A one-dimensional mixture of three Bose gases with contact repulsion

Spinless particles fill an infinite line, with ħ = 1, total density 1 and pair potentials λc δ(x − x′). We bound the ground-state energy per particle, E, at λ = 0.05, 0.2, 0.5 and 10.

Species | Density | Mass | c with A | c with B | c with C
A (boson) | 0.6 | 1 | 4 | 4 | 0
B (boson) | 0.3 | 1 | 4 | 4 | 1
C (boson) | 0.1 | 1.25 | 0 | 1 | 8

Bounds on E and e(γ) are rounded outwards (lower ones down, upper ones up). Gaps come from the printed numbers.

A Lieb–Liniger gas of density n, inverse mass μ and coupling g has the energy density μn³e(γ)/2, with γ = g/(μn). Here e rises from γ at weak coupling to π²/3, and is enclosed from its integral equation, at the unrounded γ. The lowest state of any symmetry is bosonic, so this is a lower bound for any set of species that share μ and g. Split H into such pieces, where the μ's of those that hold a species add to at most its 1/mass, and the g's of those that hold a pair to at most its λc. The pieces' energies add to a lower bound.

λ | Piece | n | μ | g | γ | e(γ) ≥ | Energy
0.05 | AB | 0.9 | 1 | 0.2 | 0.222 | 0.18094 | 0.065953
0.05 | C | 0.1 | 0.8 | 0.4 | 5.00 | 1.7688 | 0.000708
So E ≥ 0.06666. Unused coupling: BC 0.05.
0.2 | AB | 0.9 | 1 | 0.8 | 0.889 | 0.58352 | 0.212693
0.2 | C | 0.1 | 0.8 | 1.6 | 20.0 | 2.7241 | 0.001090
So E ≥ 0.21378. Unused coupling: BC 0.2.
0.5 | AB | 0.9 | 1 | 2 | 2.22 | 1.12495 | 0.4100443
0.5 | C | 0.1 | 0.8 | 4 | 50.0 | 3.04211 | 0.0012168
So E ≥ 0.41126. Unused coupling: BC 0.5.
10 | AB | 0.9 | 1 | 40 | 44.4 | 3.01325 | 1.0983296
10 | C | 0.1 | 0.8 | 80 | 1000 | 3.27674 | 0.0013107
So E ≥ 1.09964. Unused coupling: BC 10.

From above, a group of species shares one Lieb–Liniger wavefunction, with μ averaged over its particles and g over its pairs. Groups that overlap are independent, and add the mean field λc n n′ for each two of their species. Separate domains divide the line; n is then the density inside one, and its energy is weighted by its share.

λ | Group | Domain (share) | n | μ | g | γ | e(γ) ≤ | Energy
0.05 | A | 1 (0.67) | 60/67 | 1 | 0.2 | 0.223 | 0.18177 | 0.043732
0.05 | C | 1 (0.67) | 10/67 | 0.8 | 0.4 | 3.35 | 1.4401 | 0.001283
0.05 | B | 2 (0.33) | 10/11 | 1 | 0.2 | 0.220 | 0.17934 | 0.022232
So E ≤ 0.06725.
0.2 | A | 1 (0.67) | 60/67 | 1 | 0.8 | 0.893 | 0.58584 | 0.140946
0.2 | C | 1 (0.67) | 10/67 | 0.8 | 1.6 | 13.4 | 2.5047 | 0.002232
0.2 | B | 2 (0.33) | 10/11 | 1 | 0.8 | 0.880 | 0.57899 | 0.071776
So E ≤ 0.21496.
0.5 | A | 1 (0.67) | 60/67 | 1 | 2 | 2.23 | 1.128578 | 0.27152244
0.5 | C | 1 (0.67) | 10/67 | 0.8 | 4 | 33.5 | 2.930989 | 0.00261171
0.5 | B | 2 (0.33) | 10/11 | 1 | 2 | 2.20 | 1.117843 | 0.13857558
So E ≤ 0.41271.
10 | A | 1 (0.67) | 60/67 | 1 | 40 | 44.7 | 3.01455 | 0.7252649
10 | C | 1 (0.67) | 10/67 | 0.8 | 80 | 670 | 3.27032 | 0.0029141
10 | B | 2 (0.33) | 10/11 | 1 | 40 | 44.0 | 3.01068 | 0.3732248
So E ≤ 1.10141.

Method | λ = 0.05 | λ = 0.2 | λ = 0.5 | λ = 10
E ≥, pieces of one species (0.03 s per λ) | 0.03492 | 0.10368 | 0.18334 | 0.37935
E ≥, pieces of up to two species (0.05 s) | 0.06666 | 0.21378 | 0.41126 | 1.09964
E ≥, pieces of up to three species (0.04 s) | 0.06666 | 0.21378 | 0.41126 | 1.09964
E ≤, all independent | 0.07243 | 0.25370 | 0.55836 | 7.87936
E ≤, one group | 0.07056 | 0.23377 | 0.46573 | 1.44083
E ≤, all apart | 0.08766 | 0.28121 | 0.54043 | 1.46969
E ≤, best grouping | 0.06725 | 0.21496 | 0.41271 | 1.10141
best gap/upper bound | 0.88% | 0.55% | 0.35% | 0.16%